Bound states of a waveguide link with two leads

· A ·
B C D
↓ · ↓

The lettered columns are 2, 3 and 1 wide, and the rows, from the top, 3 and 1 high. Each arrow continues its row or column to infinity. With hard walls, bound the eigenvalues λₙ of −∇² below the continuum.

Bounds are rounded outwards (lower ones down, upper ones up). Gaps and binding energies come from the printed numbers.

The leads are 1 and 2 wide, so the continuum's edge is π²/4 = 2.467401. Cutting off the leads and separating these pieces, with Neumann conditions on all sides that aren't entirely wall, can only lower any level that lies below the edge:

piece | size | hard on | levels/π²
A | 3×3 | left, right, top | (1/3)² + (1/6)² = 5/36; too high: (1/3)² + (1/2)² = 13/36
B | 2×1 | left, top | too high: (1/4)² + (1/2)² = 5/16
C | 3×1 | bottom | too high: 0 + (1/2)² = 1/4
D | 1×1 | right, top | too high: (1/2)² + (1/2)² = 1/2

With one value below 1/4, at most one level lies there. Hard walls around AC (3×4, with 25/144) prove at least one.

Cut each lead off. A hard wall at the cut raises the levels. A Robin wall with the coefficient κ = √(t − ε), where t is that lead's threshold, can only lower any level that lies below the energy ε. With ε at the edge, finite elements (Lehmann–Goerisch from below, Ritz from above) bracket the count:

lead kept, in widths | Robin levels ≥ | hard levels ≤ | count | time
0 | 1.692, 3.482 | 1.694, 3.501 | 1 | 0.3 s
1/2 | 1.692, 3.005 | 1.694, 3.494 | 1 | 0.4 s
3/2 | 1.692, 2.611 | 1.694, 3.044 | 1 | 0.5 s

Putting ε at the level gives the lower bound below, and trial tails that decay at the rate κ give the upper one. Binding is the edge minus the upper bound.

n | widest lead's κ | lower | upper | binding/edge | gap/binding
1 | 0.8799 | 1.69299 | 1.69301 | 31.4% | 0.0026%

So exactly one level lies below the edge. The maps give the trial probabilities in percent (uncertified).

n = 1, with under 1% in the leads:
 · 90  ·
<1 10 <1